Closing an energy window from both sides: 8 electrons in 7 orbitals of the triplet [N]CN with its C–N3 bond stretched to 3.05 Å

The triplet CH₄N₂ (SMILES [N]CN, with its heavy atoms numbered from the left), with its C–N3 bond stretched from 1.47 to 3.05 Å. Its heavy atoms lie in the xy plane. Bond lengths in Å: N1–C 1.35; C–H4 1.11. We keep 8 electrons in 7 atom-centred combinations of ROHF/def2-SVP orbitals of the triplet, and freeze the other 16. They are 1 = sp(C→H4), 2 = s(H4), 3 = sp(N1), 4 = p(N1), 5 = p(C), 6 = p(N3), 7 = pz(N1).

H = Σ h_pq E_pq + ½ Σ (pq|rs)(E_pq E_rs − δ_qr E_ps), where E_pq = a_p†a_q + b_p†b_q, and a and b annihilate up and down electrons. Our bounds are for this finite model, defined by these rounded integrals, with h_pq = h_qp, (pq|rs) = (qp|rs) = (rs|pq) and all others zero. Repulsion integrals under 3 were replaced by their mean field. All energies are in millihartree.
h11 = −2928, h22 = −2308, h33 = −3521, h44 = −3331, h55 = −2768, h66 = −1581, h77 = −3303, h12 = −392, h13 = 28, h14 = −18, h15 = 2, h16 = 1, h17 = −94, h23 = −12, h24 = 11, h25 = −42, h26 = 4, h27 = −7, h34 = 1, h35 = −16, h36 = 1, h37 = −18, h45 = −64, h46 = 1, h56 = −18, h57 = −10, h67 = 1
(11|11) = 814, (11|22) = 496, (11|33) = 277, (11|44) = 324, (11|55) = 597, (11|66) = 173, (11|77) = 327, (22|22) = 794, (22|33) = 214, (22|44) = 241, (22|55) = 363, (22|66) = 146, (22|77) = 244, (33|33) = 759, (33|44) = 647, (33|55) = 288, (33|66) = 137, (33|77) = 636, (44|44) = 713, (44|55) = 339, (44|66) = 146, (44|77) = 629, (55|55) = 616, (55|66) = 194, (55|77) = 332, (66|66) = 677, (66|77) = 143, (77|77) = 687
(12|12) = 15, (15|15) = 61, (17|17) = 3, (25|25) = 7, (34|34) = 101, (37|37) = 100, (45|45) = 6, (47|47) = 35
(11|12) = 8, (11|14) = −7, (11|17) = −15, (11|23) = −7, (11|37) = 6, (11|45) = −19, (11|56) = −6, (22|12) = 26, (22|13) = −3, (22|14) = −6, (22|15) = 12, (22|17) = −6, (22|23) = −13, (22|25) = 27, (22|34) = 6, (22|35) = −3, (22|37) = 11, (22|45) = −5, (22|47) = 3, (22|57) = 3, (33|12) = −4, (33|15) = 10, (33|17) = −6, (33|23) = 5, (33|25) = −3, (33|27) = 5, (33|34) = −5, (33|35) = 3, (33|45) = −22, (44|12) = −5, (44|15) = 14, (44|23) = 3, (44|25) = −4, (44|27) = 5, (44|34) = 7, (44|35) = 3, (44|45) = −15, (55|12) = −12, (55|15) = −8, (55|17) = −4, (55|23) = −5, (55|25) = −11, (55|34) = −4, (55|35) = 3, (55|45) = −13, (55|56) = −4, (66|15) = −12, (66|25) = −6, (66|34) = −10, (66|56) = −5, (77|12) = −5, (77|15) = 13, (77|23) = 3, (77|25) = −4, (77|27) = 5, (77|35) = 4, (77|45) = −13
(12|25) = 4, (13|37) = −5, (14|15) = −6, (14|34) = −3, (15|34) = 5, (15|35) = −3, (17|37) = −3, (34|35) = −10, (37|47) = 3, (37|57) = 3

We want a narrow window on the energy E of the lowest triplet. Is the lower bound or the trial state more at fault? The variational 2-RDM (two-electron reduced density matrix) lower bound, or bootstrap, is a semidefinite program. Its unknowns are the one- and two-body moments (expectation values), and it minimizes ⟨H⟩ under conditions that the true state meets. The moments that it finds, the minimizer, need not be those of any state. They can be taken real, and averaged over spin rotations. For an open shell, averaging over rotations makes the program smaller but the bound weaker. We start with the sum rules ⟨N⟩ = 8, ⟨E_pq N⟩ = 8⟨E_pq⟩ and ⟨S²⟩ = 2, and with ⟨O†O⟩ ≥ 0 for every O that removes two electrons (the P condition), adds two (Q) or moves one (G). At each step we try further conditions, going on to larger ones, up to a limit, if none gains much. We shortlist them by their results, and from that list keep the cheapest that gains at least half as much as the best. We then try some larger trial states, and take the smallest that would gain more than that condition did. As if full CI were out of reach, we allow at most 499 coefficients.

For orbital 1, say, α1 = a1†a1, β1 = b1†b1, α1′ = 1 − α1, n1 = E11, m1 = 2 − n1, q1 = n1 − 1, S1 is its spin, and s1 projects on single occupation. A configuration lists the number of electrons in each orbital. The upper bound comes from a cheap configuration-interaction (CI) trial state, here CI with a fixed number of electrons in each group of orbitals (2 in {1,2}, 3 in {3,7}, 2 in {4,5}, 1 in {6}), at −14497.987. Its main configurations, with their weights rounded down, are 1121111 43.7%, 2021111 19.2%, 0221111 11.4%, 1122011 8.1%, 1120211 6.6%, 2022011 4.4%. We pair the orbitals whose charges are most anticorrelated in the minimizer, and later add configurations in order of their gains in perturbation theory. Numbers are computed in floating point unless they are called proved. Proved bounds are rounded outwards. Unproved energies and gains can be off by 1 in their last digit, as we round them so that they add up. Working uses the printed numbers, an expectation value given without working uses the unrounded moments, and a 0 may be a small number rounded.

Step 1. P, Q and G give −14539.735, which leaves a gap of 41.748. We show a few of the moments, rounded, in units of 10⁻⁴. We mostly pick ones that differ a lot from the trial state's, or that a test below depends on.
moment | meaning | trial state | minimizer
s4 | p(N1) singly occupied | 7454 | 7342
q4q7 | excess electrons in p(N1) times excess electrons in pz(N1) | 0 | −227
S1·S7 | spin correlation of sp(C→H4) and pz(N1) | −27 | −438
S2·S7 | spin correlation of s(H4) and pz(N1) | 24 | 378
S4·S7 | spin correlation of p(N1) and pz(N1) | 867 | 1109
E52 | an electron from s(H4) to p(C) | 0 | 530
E71 | an electron from sp(C→H4) to pz(N1) | 0 | 2175
Against the trial state, the minimizer changes the terms of H that move no electrons by +3.16. Among the others, it saves most on moving an electron from sp(C→H4) to pz(N1) (−51.66).

Erdahl's T1 condition is ⟨O†O + OO†⟩ ≥ 0 for any sum O of products of three annihilators. The three-body terms cancel. T2 is like T1, but for products of a creator followed by two annihilators. The negative eigenvalues of the whole T1 matrix, over spin orbitals, add up to −2534 in those units, with most weight on products of the orbitals 457 (12%), 124 (9%), 125 (8%) and 126 (6%). Those of T2 add up to −11945, led by 4†45 (4%), 7†45 (4%), 4†47 (4%) and 5†45 (4%).

To find the numbered tests, we scan thousands of simple inequalities at the minimizer, and pick a few that it breaks, favouring short ones with a large estimated gain.

(1) This tests the spins and occupations of p(N1), p(C) and pz(N1) with the T1 operators u = a4a5b7 and v = a4b5a7, writing (u,v) for ⟨u†v + vu†⟩.
(u,u) = ⟨α4α5β7 + α4′α5′β7′⟩ = ⟨¼ + ¼ q4q5 + ¼ q4q7 + ¼ q5q7 + ⅓ S4·S5 − ⅓ S4·S7 − ⅓ S5·S7⟩ = 2500 + ¼(−2597) + ¼(−227) + ¼(258) + ⅓(−5373) − ⅓(1109) − ⅓(−1162) ≈ 85
(v,v) = ⟨α4β5α7 + α4′β5′α7′⟩ = ⟨¼ + ¼ q4q5 + ¼ q4q7 + ¼ q5q7 − ⅓ S4·S5 + ⅓ S4·S7 − ⅓ S5·S7⟩ = 2500 + ¼(−2597) + ¼(−227) + ¼(258) − ⅓(−5373) + ⅓(1109) − ⅓(−1162) = 4406.5
(u,v) = ⟨−a5†b7†b5a7⟩ = ⟨⅔ S5·S7⟩ = ⅔(−1162) ≈ −775
For O = 5u + v, (O,O) = 25(85) + 4406.5 + 10(−775) = −1218.5, which is impossible. The trial state gives 265.

(2) W = 5 S4·S5 − 3 S4·S7 vanishes unless p(N1) has an unpaired electron. If only orbital 5 has one too, W ≥ −15/4, and if only 7 has, W ≥ −¾. If both have, W is ½ in the quartet and −4 or 3 in the doublets. So W ≥ −4 s4.
⟨4 s4 + 5 S4·S5 − 3 S4·S7⟩ = 4(7342) + 5(−5373) − 3(1109) = −824, which is impossible. The trial state gives 147.

T2′ extends T2 by letting each of its two squares add its own single annihilators, on any of the same orbitals, to O. Braces limit O to some orbitals. Three sets in braces give the orbitals for each of O's three factors. We can ask that a few orbitals have a positive reduced density matrix, with only the electron numbers and spins that the other orbitals can complete. Its higher moments are new unknowns, shared with any other condition on those orbitals.
A condition's cost is its number of Lagrange multipliers: one for an equation or inequality, and r(r + 1)/2 for each spin block with r rows, which makes 3724 for P, Q and G. Its least eigenvalue is that of its matrix at the current minimizer, in the moments' units, with a row for each distinct product of operators. Its gain is the rise in the bound when we add it and solve again. A density matrix has a row for each allowed state. Higher moments are chosen to make the least eigenvalue as large as possible, even where kept conditions share them.
To search for good orbitals for a type of condition, we estimate the gains of many choices, solve with up to three of the most promising, and list the best. Other candidates may just take the orbitals of a numbered test. In all we solve with 15 conditions, and list 7.
condition | cost | least eigenvalue | gain
T1 on {4,5,7} | 37 | −134 | 0.463
T1 on {5}{1,4}{2,7} | 46 | −168 | 0.868
T2′ on {4,6} | 81 | −0.28 | 0.000
density matrix of {4,5,7} | 104 | −17 | 1.289
T2 on {4,5}†{7}{1,4,5,7} | 126 | −195 | 1.113
T2′ on {4,5}†{7}{4,5,7} | 146 | −212 | 1.008
(2) for every choice of orbitals | 210 | – | 0.690
We keep T1 on {5}{1,4}{2,7}, and the gap falls to 40.880.

We can also lower the upper bound. The trial state has 50 coefficients, one for each spin-adapted configuration, and we try some with more.
trial state | coefficients | fall in energy
the same CI with 2121110, 0121112 and 1021112 added | 59 | 9.141
the same CI with 2121110, 0121112, 1021112, 1221110, 2121011, 2122010, 1102211 and 2111111 added | 78 | 15.862
CI with at most two singly occupied orbitals | 210 | −609.885
CISD (up to two electrons moved from 1121111) | 468 | 30.136
We move to the same CI with 2121110, 0121112 and 1021112 added, at −14507.128, and the gap falls to 31.739.

Step 2.
moment | meaning | trial state | minimizer
s5 | p(C) singly occupied | 7553 | 7297
S2·S6 | spin correlation of s(H4) and p(N3) | 71 | 297
S4·S6 | spin correlation of p(N1) and p(N3) | 364 | 918
S5·S6 | spin correlation of p(C) and p(N3) | −303 | −747
E71 | an electron from sp(C→H4) to pz(N1) | 838 | 2230

The negative eigenvalues of T1 add up to −2850, led by 456 (13%), 124 (9%), 457 (7%) and 125 (6%). Those of T2 add up to −12696, led by 4†45 (4%), 5†45 (3%), 6†45 (3%) and 7†45 (3%).

(3) While p(N3) holds one electron, the other orbitals have spin ½ or 3/2, to make 1 in all. Then S6·S = ½(S² + S6² − (S − S6)²) is 1 or −½. So S6·S ≤ s6.
⟨S6·S⟩ = ⟨¾ s6 + S1·S6 + S2·S6 + S3·S6 + S4·S6 + S5·S6 + S6·S7⟩ = ¾(9941) + (−70) + 297 + 13 + 918 + (−747) + 2352 ≈ 10219
⟨s6 − S6·S⟩ = 9941 − 10219 = −278, which is impossible. The trial state gives 0.

(4) W = 8 S4·S5 + 3 S5·S7 vanishes unless p(C) has an unpaired electron. If only orbital 4 has one too, W ≥ −6, and if only 7 has, W ≥ −9/4. If both have, W is 11/4 in the quartet and −25/4 or ¾ in the doublets. So W ≥ −(25/4) s5.
⟨(25/4) s5 + 8 S4·S5 + 3 S5·S7⟩ = (25/4)(7297) + 8(−5314) + 3(−1282) ≈ −752, which is impossible. The trial state gives 223. Mixing in 752/975 ≈ 77% of the trial state would repair it, so alone it can close at most that much of the gap.

Doublet or quartet limits O to that spin.
We solve with 17 conditions, and list 9.
condition | cost | least eigenvalue | gain
(3) alone | 1 | – | 0.978
(4) alone | 1 | – | 0.328
(3) for every choice of orbitals | 7 | – | 0.978
T2′ on {3,6} | 81 | −2.4 | 0.001
density matrix of {4,5,7} | 104 | −7.3 | 0.649
(4) for every choice of orbitals | 210 | – | 0.328
quartet T2 on {4,5,6,7} | 300 | −92 | 0.462
T2 on {7}†{1,5}{1,2,3,4,6,7} | 342 | −56 | 0.815
T2′ on {4,5,6,7}†{5}{4,5,7} | 442 | −177 | 0.634
We keep (3) alone, and the gap falls to 30.761.

trial state | coefficients | fall in energy
the same CI with 1221110, 2122010 and 2121011 added | 66 | 5.503
the same CI with 1221110, 2122010, 2121011, 0120212, 1020212, 2111111, 1102211 and 1022012 added | 81 | 10.761
CISD (up to two electrons moved from 1121111) | 468 | 20.995
multireference CISD (up to two electrons moved from 1121111 or 2021111) | 486 | 21.511
We move to the same CI with 1221110, 2122010 and 2121011 added, at −14512.631, and the gap falls to 25.258.

Step 3.
moment | meaning | trial state | minimizer
q1q5 | excess electrons in sp(C→H4) times excess electrons in p(C) | −227 | −405
S4·S6 | spin correlation of p(N1) and p(N3) | 365 | 919
S5·S6 | spin correlation of p(C) and p(N3) | −304 | −1013
E71 | an electron from sp(C→H4) to pz(N1) | 1179 | 2183
E12E71 | electrons from s(H4) to sp(C→H4) and from sp(C→H4) to pz(N1) | 1133 | 1945
Against the trial state, the minimizer changes the terms of H that move no electrons by +6.58. Among the others, it saves most on moving an electron from sp(C→H4) to pz(N1) (−23.75).

The negative eigenvalues of T1 add up to −2202, led by 124 (10%), 125 (7%), 126 (6%) and 456 (6%). Those of T2 add up to −9468, led by 5†12 (3%), 5†45 (2%), 4†45 (2%) and 4†12 (2%).

(5) This tests the amplitude for moving an electron from s(H4) to pz(N1) with the T1 operators u = a1a2a5, v = a1a5a7 and w = a2a3a5.
(u,u) = ⟨α1α2α5 + α1′α2′α5′⟩ = ⟨¼ + ¼ q1q2 + ¼ q1q5 + ¼ q2q5 + ⅓ S1·S2 + ⅓ S1·S5 + ⅓ S2·S5⟩ = 65
(v,v) = ⟨α1α5α7 + α1′α5′α7′⟩ = ⟨¼ + ¼ q1q5 + ¼ q1q7 + ¼ q5q7 + ⅓ S1·S5 + ⅓ S1·S7 + ⅓ S5·S7⟩ = 1949
(w,w) = ⟨α2α3α5 + α2′α3′α5′⟩ = ⟨¼ + ¼ q2 + ¼ q5 − ¼ q2m3 + ¼ q2q5 − ¼ m3q5 + ⅓ S2·S3 + ⅓ S2·S5 + ⅓ S3·S5⟩ = 2086
(u,v) = ⟨a7†a2 − a7†a2α1 − a7†a2α5⟩ = ⟨⅙ E72 − ⅙ E72q1 − ⅙ E72q5 + ⅙ E12E71 + ⅙ E52E75⟩ = 355
(u,w) = ⟨a1†a3 − a1†a3α2 − a1†a3α5⟩ = ⟨⅙ E13 − ⅙ E13q2 − ⅙ E13q5 + ⅙ E23E12 + ⅙ E53E15⟩ = 122
(v,w) = ⟨−a1†a7†a3a2⟩ = ⟨−⅙ E12E73 + ⅙ E72E13⟩ = −26
For O = 17u − 3v − w, (O,O) = 289(65) + 9(1949) + 2086 − 102(355) − 34(122) + 6(−26) = −2102, which is impossible. The trial state gives 8089. So alone it can close at most 2102/10191 ≈ 21% of the gap.

We solve with 13 conditions, and list 7.
condition | cost | least eigenvalue | gain
(5) alone | 1 | – | 0.155
(5) with any coefficients | 6 | −7.3 | 0.161
(3) for every choice of orbitals | 7 | – | 0.000
T1 on {1,5}{2,7}{1,2,4,5} | 289 | −41 | 0.969
quartet T2 on {1,2,5,7} | 300 | −24 | 0.305
T2 on {1,2,7}†{4,5}{1,2,7} | 837 | −53 | 1.217
T2′ on {1,2,5,7}†{2,5}{2,5,7} | 898 | −40 | 1.228
The last addition has cut the gain of (3) for every choice of orbitals from 0.978 to 0.000. We keep T1 on {1,5}{2,7}{1,2,4,5}, and the gap falls to 24.289.

trial state | coefficients | fall in energy
the same CI with 1222010, 1221011 and 0120212 added | 71 | 3.813
the same CI with 1222010, 1221011, 0120212, 1020212, 2120210, 1102211, 2111111 and 1022012 added | 86 | 8.722
CISD (up to two electrons moved from 1121111) | 468 | 15.492
multireference CISD (up to two electrons moved from 1121111 or 2021111) | 486 | 16.008
We move to the same CI with 1222010, 1221011 and 0120212 added, at −14516.444, and the gap falls to 20.476.

Step 4.
moment | meaning | trial state | minimizer
q1q5 | excess electrons in sp(C→H4) times excess electrons in p(C) | −250 | −380
S4·S6 | spin correlation of p(N1) and p(N3) | 365 | 928
S5·S6 | spin correlation of p(C) and p(N3) | −302 | −1020
E71 | an electron from sp(C→H4) to pz(N1) | 1380 | 2133
E12E71 | electrons from s(H4) to sp(C→H4) and from sp(C→H4) to pz(N1) | 1359 | 1938

The negative eigenvalues of T1 add up to −2008, led by 125 (10%), 456 (8%), 126 (6%) and 127 (5%). Those of T2 add up to −8868, led by 4†12 (3%), 5†45 (2%), 7†12 (2%) and 4†45 (2%).

(6) This tests the amplitude for moving an electron from s(H4) to pz(N1) with the T1 operators u = a1a2a5, v = a1a5a7 and w = a2a4a7.
(u,u) = ⟨α1α2α5 + α1′α2′α5′⟩ = ⟨¼ + ¼ q1q2 + ¼ q1q5 + ¼ q2q5 + ⅓ S1·S2 + ⅓ S1·S5 + ⅓ S2·S5⟩ = 65
(v,v) = ⟨α1α5α7 + α1′α5′α7′⟩ = ⟨¼ + ¼ q1q5 + ¼ q1q7 + ¼ q5q7 + ⅓ S1·S5 + ⅓ S1·S7 + ⅓ S5·S7⟩ = 1960
(w,w) = ⟨α2α4α7 + α2′α4′α7′⟩ = ⟨¼ + ¼ q2q4 + ¼ q2q7 + ¼ q4q7 + ⅓ S2·S4 + ⅓ S2·S7 + ⅓ S4·S7⟩ = 2928
(u,v) = ⟨a7†a2 − a7†a2α1 − a7†a2α5⟩ = ⟨⅙ E72 − ⅙ E72q1 − ⅙ E72q5 + ⅙ E12E71 + ⅙ E52E75⟩ = 351
(u,w) = ⟨−a4†a7†a5a1⟩ = ⟨−⅙ E41E75 + ⅙ E71E45⟩ = 194
(v,w) = ⟨a1†a5†a4a2⟩ = ⟨⅙ E12E54 − ⅙ E52E14⟩ = 1971
For O = 15u − 5v + 2w, (O,O) = 225(65) + 25(1960) + 4(2928) − 150(351) + 60(194) − 20(1971) = −5093, which is impossible. The trial state gives 5877.

We solve with 14 conditions, and list 6.
condition | cost | least eigenvalue | gain
(6) with any coefficients | 6 | −22 | 0.237
quartet T2 on {1,2,5,7} | 300 | −15 | 0.153
T2′ on {1,2,7} | 606 | −21 | 0.148
T2′ on {1,2,5,7}†{2,5}{2,5,7} | 898 | −29 | 0.825
T2′ on {2,5}†{1,2,4}{2,5,7} | 1126 | −41 | 1.112
T1 on {1,2,7}{2,5,7}{1,3,4,5} | 1217 | −64 | 2.967
We keep T1 on {1,2,7}{2,5,7}{1,3,4,5}, and the gap falls to 17.509.

trial state | coefficients | fall in energy
the same CI with 1020212, 2120210 and 1102211 added | 76 | 3.629
the same CI with 1020212, 2120210, 1102211, 1022012, 2111111, 0122012, 1211111 and 1021211 added | 99 | 7.090
CISD (up to two electrons moved from 1121111) | 468 | 11.679
multireference CISD (up to two electrons moved from 1121111 or 2021111) | 486 | 12.195
We move to the same CI with 1020212, 2120210 and 1102211 added, at −14520.073, and the gap falls to 13.880.

Step 5.
moment | meaning | trial state | minimizer
S4·S6 | spin correlation of p(N1) and p(N3) | 353 | 959
S5·S6 | spin correlation of p(C) and p(N3) | −294 | −1020
E71 | an electron from sp(C→H4) to pz(N1) | 1644 | 2052
E65n6 | an electron from p(C) to p(N3), times electrons in p(N3) | 0 | 521
E45E65 | electrons from p(C) to p(N1) and from p(C) to p(N3) | 0 | 348
Against the trial state, the minimizer changes the terms of H that move no electrons by +7.22. Among the others, it saves most on moving an electron from sp(C→H4) to pz(N1) (−9.58), then an electron from p(C) to p(N3) (−5.54), then a pair from sp(N1) to p(N1) (−3.08).

The negative eigenvalues of T1 add up to −1562, led by 456 (15%), 126 (8%), 455 (4%) and 457 (4%). Those of T2 add up to −6860, led by 6†45 (4%), 4†46 (3%), 5†45 (3%) and 4†45 (2%).

(7) This tests the amplitude for moving two electrons from p(C) to p(N1) and p(N3) with the T1 operators u = a4a6b6, v = a5a6b6 and w = a5b5a6.
(u,u) = ⟨α4α6β6 + α4′α6′β6′⟩ = ⟨½ − ½ s6 + ½ q4q6⟩ = 5000 − ½(9934) + ½(−29) = 18.5
(v,v) = ⟨α5α6β6 + α5′α6′β6′⟩ = ⟨½ − ½ s6 + ½ q5q6⟩ = 5000 − ½(9934) + ½(−35) = 15.5
(w,w) = ⟨α5β5α6 + α5′β5′α6′⟩ = ⟨½ − ½ s5 + ½ q5q6⟩ = 5000 − ½(7366) + ½(−35) = 1299.5
(u,v) = ⟨−a5†a4 + a5†a4α6 + a5†a4β6⟩ = ⟨½ E54q6⟩ = ½(−23) = −11.5
(u,w) = ⟨−a4†b6†b5a5⟩ = ⟨−½ E45E65⟩ = −½(348) = −174
(v,w) = ⟨b6†b5 − b6†b5α5 − b6†b5α6⟩ = ⟨−½ E65n6 + ½ E65m5⟩ = −½(521) + ½(453) = −34
For O = 6u + 3v + w, (O,O) = 36(18.5) + 9(15.5) + 1299.5 + 36(−11.5) + 12(−174) + 6(−34) = −601, which is impossible. The trial state gives 1274. So alone it can close at most 601/1875 ≈ 32% of the gap.

We solve with 22 conditions, and list 9. From a long list like this one we also drop some at random, but never the best of all.
condition | cost | least eigenvalue | gain
(7) alone | 1 | – | 0.036
density matrix of {4,5,6} | 104 | −17 | 0.182
T2 on {1,3,4,5,6}†{6}{1,3,5,6} | 750 | −26 | 0.148
T2′ on {2,5}†{1,2,4}{2,5,7} | 1126 | −3.3 | 0.033
density matrices of {1,3,4,7} and {1,3,5,7} | 1756 | −0.32 | 0.697
T1 on {1,2,5}{1,4,5,6,7}{2,4,5,6,7} | 2143 | −142 | 0.632
T1 on {1,2,3,4,5,7} | 2695 | −31 | 0.872
all of T1 | 6958 | −172 | 2.046
T2 on {2,4,5,6,7}†{4,5,6}{1,2,5,6,7} | 10345 | −233 | 0.495
We keep all of T1, and the gap falls to 11.834.

trial state | coefficients | fall in energy
the same CI with 1022012, 0122012 and 2111111 added | 87 | 2.272
the same CI with 1022012, 0122012, 2111111, 1220210, 1211111, 2002211, 0202211 and 1021211 added | 102 | 5.004
CISD (up to two electrons moved from 1121111) | 468 | 8.050
multireference CISD (up to two electrons moved from 1121111 or 2021111) | 486 | 8.566
We move to the same CI with 1022012, 0122012 and 2111111 added, at −14522.345, and the gap falls to 9.562.

We stop here, at our limit of five steps.

These five additions cost 8511. Leaving out each addition in turn would lose 0.000, 0.115, 0.000, 0.000 and 2.046. So T1 on {1,2,7}{2,5,7}{1,3,4,5}, for one, could now be dropped. For comparison, with the last trial state, P, Q and G would leave 9.677 with all of T1 at a cost of 6958, or 7.436 with all of T2′ at a cost of 74781.

For the member of the multiplet with Sz = S, which S₊ annihilates, instead of the average over rotations, P, Q and G alone would cost 10675 and leave an energy gap of 10.992.

For the conditions that we kept, the Lagrange multipliers write H as a constant plus terms with nonnegative expectation values (a sum-of-squares certificate, too long to print). Rounding them and the trial state, checking in exact arithmetic and rounding the result outwards proves −14531.907 ≤ E ≤ −14522.345.
Evaluating the certificate in the trial state shows where the remaining gap is, rounded so as to add up: 0.222 in P, 1.667 in Q, 3.149 in G and 4.524 in all of T1. The other conditions have under 0.001 each. Full CI, which is affordable here, gives −14529.349, so 7.004 of the gap is the trial state's own error.